Intermediate Hamiltonians for a harmonic trap with a Gaussian plug

In the continuum in three dimensions, H = −½∇² + V(r) (ħ = 1, unit mass), with V(r) = r²/2 + 20e^(−0.5r²). Bound the lowest level E with ℓ = 0 and with ℓ = 1, by splitting off a solvable harmonic Hamiltonian H₀ and projecting the rest on N functions. Errors, in brackets, are relative to the kinetic energy.

Bounds are rounded outwards (lower ones down, upper ones up). Errors come from the printed numbers.

Write H = H₀ + W with W > 0. By Cauchy–Schwarz, W ≥ Σ|i⟩(B⁻¹)ᵢⱼ⟨j| for any N functions, where Bᵢⱼ = ⟨i|1/W|j⟩. Bazley takes H₀'s lowest eigenstates, so the levels are bounded below by those of an N×N matrix, but capped at the first level of H₀ that is left out. Ritz's upper bound uses ⟨i|W|j⟩ in place of B⁻¹. Integrals and eigenvalues are enclosed in interval arithmetic, and errors are measured from the middle of a validated node count's interval. The tables give that matrix's lowest eigenvalue, the cap, and the resulting bounds.

For ℓ = 0, 5.182235 < E < 5.182236, with a kinetic energy near 0.576, and the next level is between 7.43041 and 7.43042, with a kinetic energy near 1.62. The base potential 0.5r² − 0.25 leaves W = 0.25 + 20e^(−0.5r²). H₀'s levels begin 5/4, 3.25 and 5.25, and its first two reduced radial functions are r e^(−r²/2) and (1 − 2r²/3)r e^(−r²/2). In the first, ⟨1/W⟩ ≈ 0.1283953, whose inverse 7.78845 replaces ⟨W⟩ = 1/4 + 40√6/9 ≈ 11.1366. For N = 2, with normalized functions, B ≈ [[0.1283953, −0.1202646], [−0.1202646, 0.4492008]] and B⁻¹ ≈ [[10.3954, 2.78315], [2.78315, 2.97131]].
N | matrix's lowest | cap | lower | Ritz | lower, next level
1 | 9.038 | 3.25 | 3.25 (335%) | 12.39 (1250%) | 3.25 (258%)
2 | 5.0473 | 5.25 | 5.047 (23%) | 6.69 (262%) | 5.25 (135%)
3 | 5.1315 | 7.25 | 5.131 (8.9%) | 5.252 (12%) | 7.25 (11%)
4 | 5.1520 | 9.25 | 5.152 (5.2%) | 5.194 (2.0%) | 7.32 (6.8%)
6 | 5.181636 | 53/4 | 5.18163 (0.11%) | 5.18239 (0.027%) | 7.413 (1.1%)
The cap sets the lower bound on E at N = 1.

Lowering the base to 0.5r² − 3.2 makes W more nearly constant, but lowers the caps. In its lowest state, ⟨1/W⟩ ≈ 0.0829414, whose inverse 12.0567 replaces ⟨W⟩ = 3.2 + 40√6/9 ≈ 14.0866. For N = 2, with normalized functions, B ≈ [[0.0829414, −0.0390403], [−0.0390403, 0.149760]] and B⁻¹ ≈ [[13.7430, 3.58261], [3.58261, 7.61129]].
N | matrix's lowest | cap | lower | Ritz | lower, next level
1 | 10.357 | 0.3 | 0.30 (848%) | 12.39 (1250%) | 0.30 (440%)
2 | 5.8416 | 2.3 | 2.30 (500%) | 6.69 (262%) | 2.30 (317%)
3 | 5.18532 | 4.3 | 4.300 (153%) | 5.252 (12%) | 4.30 (193%)
4 | 5.17956 | 6.3 | 5.1795 (0.47%) | 5.194 (2.0%) | 6.30 (70%)
6 | 5.182104 | 10.3 | 5.18210 (0.024%) | 5.18239 (0.027%) | 7.4287 (0.11%)
The cap sets the lower bound on E at N = 1, 2 and 3.
The lowered base gives the better lower bound on E at N = 4 and 6.

For ℓ = 1, 5.349901 < E < 5.349902, with a kinetic energy near 0.745, and the next level is between 7.60387 and 7.60388, with a kinetic energy near 1.80. With the base 0.5r² − 0.25, H₀'s levels begin 9/4, 4.25 and 6.25, and its first two reduced radial functions are r²e^(−r²/2) and (1 − 2r²/5)r²e^(−r²/2). In the first, ⟨1/W⟩ ≈ 0.226591, whose inverse 4.41324 replaces ⟨W⟩ = 1/4 + 80√6/27 ≈ 7.50775. For N = 2, with normalized functions, B ≈ [[0.2265909, −0.2339474], [−0.2339474, 0.7209777]] and B⁻¹ ≈ [[6.63666, 2.15351], [2.15351, 2.08579]].
N | matrix's lowest | cap | lower | Ritz | lower, next level
1 | 6.663 | 4.25 | 4.25 (148%) | 9.76 (592%) | 4.25 (186%)
2 | 5.1084 | 6.25 | 5.108 (32%) | 5.925 (77%) | 6.25 (75%)
3 | 5.3300 | 8.25 | 5.330 (2.7%) | 5.3544 (0.60%) | 7.25 (20%)
4 | 5.34319 | 41/4 | 5.3431 (0.91%) | 5.3543 (0.59%) | 7.566 (2.1%)
6 | 5.34822 | 57/4 | 5.3482 (0.23%) | 5.35009 (0.025%) | 7.591 (0.72%)
The cap sets the lower bound on E at N = 1.

Lowering the base to 0.5r² − 3.2 makes W more nearly constant, but lowers the caps. In its lowest state, ⟨1/W⟩ ≈ 0.1148177, whose inverse 8.70946 replaces ⟨W⟩ = 3.2 + 80√6/27 ≈ 10.4577. For N = 2, with normalized functions, B ≈ [[0.1148177, −0.05233991], [−0.05233991, 0.1766397]] and B⁻¹ ≈ [[10.0696, 2.98371], [2.98371, 6.54534]].
N | matrix's lowest | cap | lower | Ritz | lower, next level
1 | 8.009 | 1.3 | 1.30 (544%) | 9.76 (592%) | 1.30 (350%)
2 | 5.5280 | 3.3 | 3.30 (275%) | 5.925 (77%) | 3.30 (239%)
3 | 5.34834 | 5.3 | 5.300 (6.7%) | 5.3544 (0.60%) | 5.30 (128%)
4 | 5.34833 | 7.3 | 5.3483 (0.21%) | 5.3543 (0.59%) | 7.30 (17%)
6 | 5.349653 | 11.3 | 5.34965 (0.034%) | 5.35009 (0.025%) | 7.6015 (0.13%)
The cap sets the lower bound on E at N = 1, 2 and 3.
The lowered base gives the better lower bound on E at N = 4 and 6.